Quantum Max Cut on a graph with 7 vertices and 12 edges

On 7 qubits, hᵢⱼ = (1 − SWAPᵢⱼ)/2 projects on a singlet. Bound the top eigenvalue λ of Σ hᵢⱼ over the 12 edges 1–2, 1–6, 2–3, 2–4, 2–6, 3–4, 3–5, 4–5, 4–6, 5–6, 5–7, 6–7.

Bounds are rounded outwards (lower ones down, upper ones up). Percentages come from the printed bounds, and the share of λ that the matching achieves is rounded down.

Any state's score bounds λ from below. A maximum cut, {1,3,4,7} | {2,5,6}, misses 2–6, 3–4, 5–6, and scores 9/2 as a product state. Singlets on the matching 2–4, 3–5, 6–7 leave 1/4 on the other edges, and score 3 + 9/4 = 5.25.

From above, a star of d edges has Σh ≤ (d+1)/2, so the positive parts of 2⟨h⟩ − 1 form a fractional matching. Its dual, yᵢ + yⱼ ≥ 1 with y = 1/2 on every vertex, gives λ ≤ (12 + 3.5)/2 = 7.75.

Squares of Hermitian operators are nonnegative, and expand by h² = h and {hᵢⱼ, hᵢₖ} = (hᵢⱼ + hᵢₖ − hⱼₖ)/2. Images are under (1 7)(2 5).
  (4 − 2(h₁₂ + h₂₃ + h₂₄) − h₂₆)² = 16 − 7(h₁₂ + h₂₃ + h₂₄) − 4h₂₆ − 2(h₁₃ + h₁₄ + h₃₄) − (h₁₆ + h₃₆ + h₄₆), weight 21, 2 images
  (5 − 3(h₂₃ + h₃₄ + h₃₅))² = 25 − 12(h₂₃ + h₃₄ + h₃₅) − 4.5(h₂₄ + h₂₅ + h₄₅), weight 10
  (2 − (h₂₄ + h₃₄ + h₄₅ + h₄₆))² = 4 − 1.5(h₂₄ + h₃₄ + h₄₅ + h₄₆) − 0.5(h₂₃ + h₂₅ + h₂₆ + h₃₅ + h₃₆ + h₅₆), weight 66
  (9 − 4(h₁₆ + h₆₇) − (h₂₆ + h₅₆) − 5h₄₆)² = 81 − 34(h₁₆ + h₆₇) − 10(h₂₆ + h₅₆ + h₁₄ + h₄₇) − 40h₄₆ − 2(h₁₂ + h₁₅ + h₂₇ + h₅₇) − 8h₁₇ − 2.5(h₂₄ + h₄₅) − 0.5h₂₅, weight 4
  (3 − 2(h₁₂ + h₁₆ + h₂₆))² = 9 − 6(h₁₂ + h₁₆ + h₂₆), weight 24, 2 images
The weighted sum is ≥ 0, with constant 2×21×16 + 10×25 + 66×4 + 4×81 + 2×24×9 = 1942. Dropping non-edges, each coefficient of −h should reach 301:
  1–2, 5–7: 21×7 + 4×2 + 24×6 = 299, short by 2 each
  1–6, 6–7: 21×1 + 4×34 + 24×6 = 301
  2–3, 3–5: 21×7 + 10×12 + 66×0.5 = 300, short by 1 each
  2–4, 4–5: 21×7 + 10×4.5 + 66×1.5 + 4×2.5 = 301
  2–6, 5–6: 21×4 + 66×0.5 + 4×10 + 24×6 = 301
  3–4: 2×21×2 + 10×12 + 66×1.5 = 303
  4–6: 2×21×1 + 66×1.5 + 4×40 = 301
Since h ≤ 1, λ ≤ (1942 + 6)/301 < 6.4718.

Diagonalization certifies 6.07963 ≤ λ ≤ 6.07964. Measured from the lower end, the stars are 27% off and these squares 6.5%. At level k of a hierarchy, a semidefinite program finds the best sum of squares of degree-k polynomials in Paulis or swaps:
  Pauli level 1 (13 moments): λ ≤ 7.8308, 29% off
  swap level 1 (70 moments): λ ≤ 6.1620, 1.4% off
  Pauli level 2 (70 moments): λ ≤ 6.0915, 0.20% off
  swap level 2 (127 moments, 0.6 s): λ ≤ 6.07964, <0.001% off

Uncertified ⟨h⟩ at swap level 1 (in brackets, the top eigenstate), for one edge of each symmetry class: 0.64 (0.63) on 1–2, 0.61 (0.61) on 1–6, 0.67 (0.67) on 2–3, 0.52 (0.57) on 2–4, 0.19 (0.15) on 2–6, 0.23 (0.14) on 3–4, 0.66 (0.68) on 4–6. The relaxation puts 7.535 on the 21 pairs within {1…7}, where a total spin ≥ 1/2 allows (7 − 1)(7 + 3)/8 = 7.5. That constraint alone gives 6.1574, closing 6% of the gap.

Total spin 7/2 scores 0. For each lower total spin S, the top eigenvalue, and its bound from swap level 1 with ⟨hS²⟩ = S(S+1)⟨h⟩ imposed:
  S = 5/2, irrep [6,1], dimension 7 − 1 = 6: x/2 ≈ 3.158, where x⁴ − 18x³ + 116x² − 312x + 287 = 0; bound 3.159
  S = 3/2, irrep [5,2], dimension 21 − 7 = 14: 5.136; bound 5.159
  S = 1/2, irrep [4,3], dimension 35 − 21 = 14: 6.080; bound 6.140
Only S = 1/2 has a bound reaching λ.

By the printed squares alone, the matching achieves 5.25/6.4718 ≥ 81.1% of λ.